Building Bazley's bound for ¹Σ⁺, ³Σ⁺ and ³Π in BeLi⁵⁺ at R = 1.25 bohr

Two electrons move in the continuum around fixed nuclei: Be and Li are a distance R apart, where R = 1.25. In atomic units Ĥ = h₁ + h₂ + 1/r₁₂, with h = −∇²/2 − 4/r_Be − 3/r_Li. Energies omit the nuclear repulsion, 12/1.25 = 9.6. The point group is C∞v, of whose rotations about the z axis only multiples of 45° are used to sort the states. In each of the sectors ¹Σ⁺ (totally symmetric), ³Σ⁺ and ³Π (transforming like x), the levels are E₀ ≤ E₁ ≤ …, with each multiplet counted once. Which configurations carry the lower bound on E₀?

Bounds are rounded outwards (lower ones down, upper ones up). Gaps and percentages come from the printed numbers.

The states of h below −1.22 are counted by the eigenvalues above 1 of its Birman–Schwinger kernel. Expanding that in 1300 Sturmians, with a bound on the rest, shows that eigenvalue number 30 is at most 0.974, so there are only 29: 9×σ + 6×π + 3×δ + φ. Gaussian orbitals |i⟩ approximate those, and 4×σ + 2×π more, marked °, allow for correlation. Bounds on their residuals prove h ≥ Σ eᵢ|i⟩⟨i| − 1.22(1 − P), where P projects on all 37. These are the main ones used below, with their radius about the centre of charge, their mean inverse distance from each kind of centre (which shows where they sit) and their e:

orbital | √⟨r²⟩ | ⟨1/r_Be⟩ | ⟨1/r_Li⟩ | e
1σ | 0.662 | 3.91 | 0.86 | −10.462
2σ | 0.850 | 1.00 | 3.00 | −7.629
1π | 1.16 | 1.07 | 0.87 | −4.205
3σ | 1.16 | 1.19 | 1.23 | −3.605
4σ | 1.6 | 1.06 | 0.59 | −3.557
5σ | 1.9 | 0.61 | 0.89 | −2.874
2π | 1.6 | 0.78 | 0.82 | −2.817
3π | 2.5 | 0.55 | 0.49 | −2.117
7σ | 3.0 | 0.53 | 0.38 | −1.848
4π | 2.6 | 0.47 | 0.48 | −1.600
6π | 4.2 | 0.34 | 0.31 | −1.268
10σ° | 1.8 | 1.28 | 1.22 | −0.900
11σ° | 1.6 | 2.59 | 1.79 | −0.730
12σ° | 1.7 | 1.32 | 1.60 | −0.298
8π° | 1.9 | 1.47 | 0.90 | −0.039
13σ° | 1.3 | 2.31 | 2.18 | 0.026

Without repulsion a configuration has its bare energy, the sum of its e. A state with an electron outside P is only known to lie above −10.462 − 1.22 = −11.682, a ceiling on every bound from these orbitals. Bazley's projection restores part of the repulsion: by Cauchy–Schwarz, 1/r₁₂ is at least the operator that is (Q r₁₂ Q)⁻¹ on a set Q of configurations and 0 elsewhere, so that replacement lowers every level. A bound is set either by an eigenvalue of the matrix inside Q or by something left outside. Q starts from the lowest configuration. Each later step adds the lowest one outside if that holds the bound down, and otherwise the one that gains most at that step. The first few give a certificate: with their bare energies D on a diagonal and a rounded matrix M ≥ Q r₁₂ Q, completing squares in D + M⁻¹ − x leaves as many negative ones as there are eigenvalues below x. That is done with the exact M⁻¹ and shown rounded, without terms under 0.0005, and rounding M and x can leave it a little below the table's row for the same configurations. The conclusions use each table's last row, and not these short certificates.

¹Σ⁺ has 13·14/2 (σ⊗σ) + 8·9/2 (π⊗π) + 3·4/2 (δ⊗δ) + 1·2/2 (φ⊗φ) = 134 configurations. From above, 256 correlated Gaussians give −18.7039, which leaves 2.2201 to recover from bare (1σ)².

added to Q | its bare energy | bound set by | E₀ ≥ | recovered
(1σ)² | −10.462 − 10.462 = −20.924 | Q's matrix | −19.175 | 78.8%
1σ 4σ | −10.462 − 3.557 = −14.019 | Q's matrix | −19.139 | 80.4%
1σ 2σ | −10.462 − 7.629 = −18.091 | Q's matrix | −19.108 | 81.8%
1σ 11σ° | −10.462 − 0.730 = −11.192 | Q's matrix | −19.080 | 83.1%
1σ 7σ | −10.462 − 1.848 = −12.310 | Q's matrix | −19.063 | 83.8%
1σ 13σ° | −10.462 + 0.026 = −10.436 | Q's matrix | −19.047 | 84.5%
1σ 3σ | −10.462 − 3.605 = −14.067 | Q's matrix | −19.031 | 85.3%
all 134 |  | Q's matrix | −18.883 | 91.9%

For the first three, with x = −19.11:

rows of M | rows of M⁻¹, to four decimals | diagonal of D + M⁻¹ − x
0.572  −0.134  −0.152 | 1.8466  0.1682  0.2218 | 0.0326
−0.134  1.371  0.076 | 0.1682  0.7473  −0.0259 | 5.8383
−0.152  0.076  1.208 | 0.2218  −0.0259  0.8573 | 1.8763

The quadratic form is about 5.838(v₂ + 0.029v₁ − 0.004v₃)² + 1.876(v₃ + 0.119v₁)² + 0.0013v₁². Outside Q nothing is below (2σ)² at −15.258, so E₀ ≥ −19.11, against the table's −19.108.

³Σ⁺ has 13·12/2 (σ⊗σ) + 8·7/2 (π⊗π) + 3·2/2 (δ⊗δ) = 109 configurations. From above, 256 correlated Gaussians give −17.2454, which leaves 0.8456 to recover from bare 1σ 2σ.

added to Q | its bare energy | bound set by | E₀ ≥ | recovered
1σ 2σ | −10.462 − 7.629 = −18.091 | Q's matrix | −17.320 | 91.2%
1σ 3σ | −10.462 − 3.605 = −14.067 | Q's matrix | −17.311 | 92.2%
2σ 3σ | −7.629 − 3.605 = −11.234 | Q's matrix | −17.304 | 93.1%
2σ 4σ | −7.629 − 3.557 = −11.186 | Q's matrix | −17.298 | 93.8%
1σ 5σ | −10.462 − 2.874 = −13.336 | Q's matrix | −17.293 | 94.4%
2σ 10σ° | −7.629 − 0.900 = −8.529 | Q's matrix | −17.289 | 94.8%
1σ 12σ° | −10.462 − 0.298 = −10.760 | Q's matrix | −17.285 | 95.3%
all 109 |  | Q's matrix | −17.261 | 98.2%

For the first three, with x = −17.305:

rows of M | rows of M⁻¹, to four decimals | diagonal of D + M⁻¹ − x
1.297  −0.154  −0.139 | 0.7905  0.0934  0.0785 | 0.0045
−0.154  1.272  0.038 | 0.0934  0.7978  −0.0128 | 4.0358
−0.139  0.038  1.355 | 0.0785  −0.0128  0.7464 | 6.8174

The quadratic form is about 6.817(v₃ + 0.012v₁ − 0.002v₂)² + 4.036(v₂ + 0.023v₁)² + 0.0014v₁². Outside Q nothing is below 1σ 4σ at −14.019, so E₀ ≥ −17.305, against the table's −17.304.

³Π has 13·8 (σ⊗π) + 8·3 (π⊗δ) + 3·1 (δ⊗φ) = 131 configurations. From above, 256 correlated Gaussians give −13.7535, which leaves 0.9135 to recover from bare 1σ 1π.

added to Q | its bare energy | bound set by | E₀ ≥ | recovered
1σ 1π | −10.462 − 4.205 = −14.667 | Q's matrix | −13.857 | 88.7%
1σ 3π | −10.462 − 2.117 = −12.579 | Q's matrix | −13.840 | 90.5%
1σ 2π | −10.462 − 2.817 = −13.279 | Q's matrix | −13.832 | 91.4%
1σ 8π° | −10.462 − 0.039 = −10.501 | Q's matrix | −13.824 | 92.3%
1σ 6π | −10.462 − 1.268 = −11.730 | Q's matrix | −13.815 | 93.3%
1π 4σ | −4.205 − 3.557 = −7.762 | Q's matrix | −13.809 | 93.9%
2σ 2π | −7.629 − 2.817 = −10.446 | Q's matrix | −13.806 | 94.3%
all 131 |  | Q's matrix | −13.776 | 97.5%

For the first three, with x = −13.833:

rows of M | rows of M⁻¹, to four decimals | diagonal of D + M⁻¹ − x
1.235  −0.288  −0.206 | 0.8495  0.0994  0.0993 | 0.0155
−0.288  2.355  0.106 | 0.0994  0.4375  −0.0156 | 1.6915
−0.206  0.106  1.656 | 0.0993  −0.0156  0.6172 | 1.1712

The quadratic form is about 1.691(v₂ + 0.059v₁ − 0.009v₃)² + 1.171(v₃ + 0.086v₁)² + 0.0010v₁². Outside Q nothing is below 1σ 4π at −12.062, so E₀ ≥ −13.833, against the table's −13.832.

Taking out of the full Q every configuration with an orbital of one symmetry lowers the bounds by:

orbitals | ¹Σ⁺ | ³Σ⁺ | ³Π
σ | 2.041 (to bare (1σ)²) | 0.830 (to bare 1σ 2σ) | 0.891 (to bare 1σ 1π)
π | 0.045 | 0.003 | 0.891 (to bare 1σ 1π)
δ | under 0.001 | under 0.001 | 0.004
φ | under 0.001 | unused | under 0.001

The full bounds took 23 s. In the vector that attains each (uncertified), the slack comes from the projected repulsion and from replacing h by e. Those two parts reach from the unrounded bound up to that vector's own true energy, and so need not add up to the gap to the Gaussians' upper bound. That gap is also given relative to the ionization energy (the ion's ground energy, from a separate trial function, less this level's upper bound: −10.457 + 18.703 = 8.246 for ¹Σ⁺, −10.457 + 17.245 = 6.788 for ³Σ⁺, −10.457 + 13.753 = 3.296 for ³Π).

sector | leading weights | true − projected repulsion | ⟨h₁ + h₂⟩ − bare | gap
¹Σ⁺ | (1σ)² 0.963, 1σ 2σ 0.030, 1σ 4σ 0.0025 | 2.0781 − 1.8975 = 0.1806 | 0.0192 | 0.1791 (2.2%)
³Σ⁺ | 1σ 2σ 0.998, 1σ 3σ 0.00078, 1σ 5σ 0.00029 | 0.8256 − 0.8200 = 0.0056 | 0.0100 | 0.0156 (0.23%)
³Π | 1σ 1π 0.977, 1σ 2π 0.012, 1σ 3π 0.0072 | 0.8647 − 0.8472 = 0.0175 | 0.0089 | 0.0225 (0.68%)